Partition function of an Ising ferromagnet on a random cubic graph

Spins σ = ±1 on sites a to h have H = −ΣJσσ′ over 12 bonds.
J = 1: ab, ag, ch, de, dh, eg
J = 2: ac, bd, cf, fg
J = 3: bf, eh
Bound ln Z at kT = 4.

Bounds are rounded outwards (lower ones down, upper ones up), and the gaps between them come from the printed numbers.

As a trial state, keep only the tree ac, bd, bf, cf, dh, eh, fg. Correlations multiply along it, with t₁ = tanh(1/4) = 0.2449, t₂ = tanh(1/2) = 0.4621 and t₃ = tanh(3/4) = 0.6351, so the other bonds' J⟨σσ⟩ are: ab via cf, t₂²t₃; ag via cf, t₂³; ch via fbd, t₁t₂²t₃; de via h, t₁t₃; eg via hdbf, t₁t₂²t₃². Gibbs–Bogoliubov adds (t₁t₃ + t₂³ + t₂²t₃ + t₁t₂²t₃ + t₁t₂²t₃²)/T to 8 ln 2 + 4 ln cosh(1/2) + 2 ln cosh(3/4) + ln cosh(1/4), so ln Z ≥ 6.684. Retuning the tree's correlations gives 6.742, with dh moving most, to 0.48.

If a random tree contains each bond with probability ρ, then H is the mean of tree models with couplings J/ρ, and convexity bounds ln Z from above. With the two trees
ab, bd, bf, ch, de, eh, fg
ac, ag, bf, cf, dh, eg, eh
equally likely, ln Z ≤ 8 ln 2 + 3 ln cosh(1/2) + 2 ln cosh(1) + 2 ln cosh(3/4) ≤ 7.290. Weighting all spanning trees by Π|J| makes ρ = |J| times the effective resistance: it runs from about 0.43 on dh to about 0.77 on eh. The unrounded values give 7.265.

Any n sites can hold Σρ ≤ n − 1, and within that limit the best ρ evens out |J|/ρ. Taking the densest part each time, and then contracting it, gives bf, with Σ|J| = 3 for one tree bond; then eh, with Σ|J| = 3 for one tree bond; then the rest, with Σ|J| = 14 for five tree bonds. So ln Z ≤ 8 ln 2 + 2 ln cosh(3/4) + 5 ln cosh(7/10) ≤ 7.199, whatever the signs.

Splitting Z by the relative signs of some spins merges them into one, which feels the sum of their fields. Each line bounds one branch's ln Z with its own best ρ, after any constant ΣJσσ′/T among the merged spins.
a = f: field 4b + 4c + 3g; 7 ln 2 + 2 ln cosh(1) + 4 ln cosh(3/4) ≤ 6.753
a = −f: field −2b − g; 7 ln 2 + ln cosh(3/4) + 4 ln cosh(1/2) + ln cosh(1/4) ≤ 5.622
a = f = b: field 4c + 2d + 3g; 1 + 6 ln 2 + ln cosh(1) + 4 ln cosh(3/4) ≤ 6.626
a = f = −b: field 4c − 2d + 3g; −1 + 6 ln 2 + ln cosh(1) + 4 ln cosh(3/4) ≤ 4.626
a = −f = b: field 2d − g; −1/2 + 6 ln 2 + ln cosh(3/4) + 3 ln cosh(1/2) + ln cosh(1/4) ≤ 4.309
a = −f = −b: field −2d − g; 1/2 + 6 ln 2 + ln cosh(3/4) + 3 ln cosh(1/2) + ln cosh(1/4) ≤ 5.309
a = f = b = e: field 4c + 3d + 4g + 3h; 1 + 5 ln 2 + 4 ln cosh(1) ≤ 6.201
a = f = b = −e: field 4c + d + 2g − 3h; 1 + 5 ln 2 + 2 ln cosh(1) + 2 ln cosh(1/2) ≤ 5.574
a = f = −b = e: field 4c − d + 4g + 3h; −1 + 5 ln 2 + 3 ln cosh(1) + ln cosh(1/2) ≤ 3.888
a = f = −b = −e: field 4c − 3d + 2g − 3h; −1 + 5 ln 2 + 3 ln cosh(1) + ln cosh(1/2) ≤ 3.888
a = −f = b = e: field 3d + 3h; −1/2 + 5 ln 2 + 2 ln cosh(7/8) + ln cosh(1/4) ≤ 3.681
a = −f = b = −e: field d − 2g − 3h; −1/2 + 5 ln 2 + ln cosh(3/4) + 2 ln cosh(1/2) + ln cosh(1/4) ≤ 3.496
a = −f = −b = e: field −d + 3h; 1/2 + 5 ln 2 + ln cosh(3/4) + ln cosh(1/2) + ln cosh(1/4) ≤ 4.376
a = −f = −b = −e: field −3d − 2g − 3h; 1/2 + 5 ln 2 + 2 ln cosh(7/8) + ln cosh(1/2) + ln cosh(1/4) ≤ 4.801
The table sums Z over these branches and those of further splits, giving each its own retuned tree for the lower bound. The spins are picked greedily for the upper bound, in an untimed search. Gaps are relative to ln Z − 8 ln 2, which by enumeration is 1.340.
spins merged | ln Z ≥ | ln Z ≤ | gap | time
af | 6.810 | 7.033 | 17% | 0.06 s
afb | 6.816 | 7.033 | 16% | 0.1 s
afbe | 6.869 | 7.029 | 12% | 0.1 s
afbeh | 6.885 | 6.886 | 0.075% | 0.03 s

Of one ring of 3 bonds, none is frustrated; of three rings of 4 bonds, none is frustrated. Enumeration gives the levels −20 (×2), −12 (×10), −10 (×8), −8 (×12), … and ln Z = 6.885. Bethe's choice ρ = 1 gives 6.728, which the bounds already show to be too low. At other temperatures, without branching, ln Z is bounded as follows.
T | tree ≥ | exact | reweighted ≤
16 | 5.61 | 5.62 | 5.66
8 | 5.82 | 5.87 | 5.99
2 | 10.78 | 10.83 | 11.09
1 | 20.69 | 20.70 | 20.72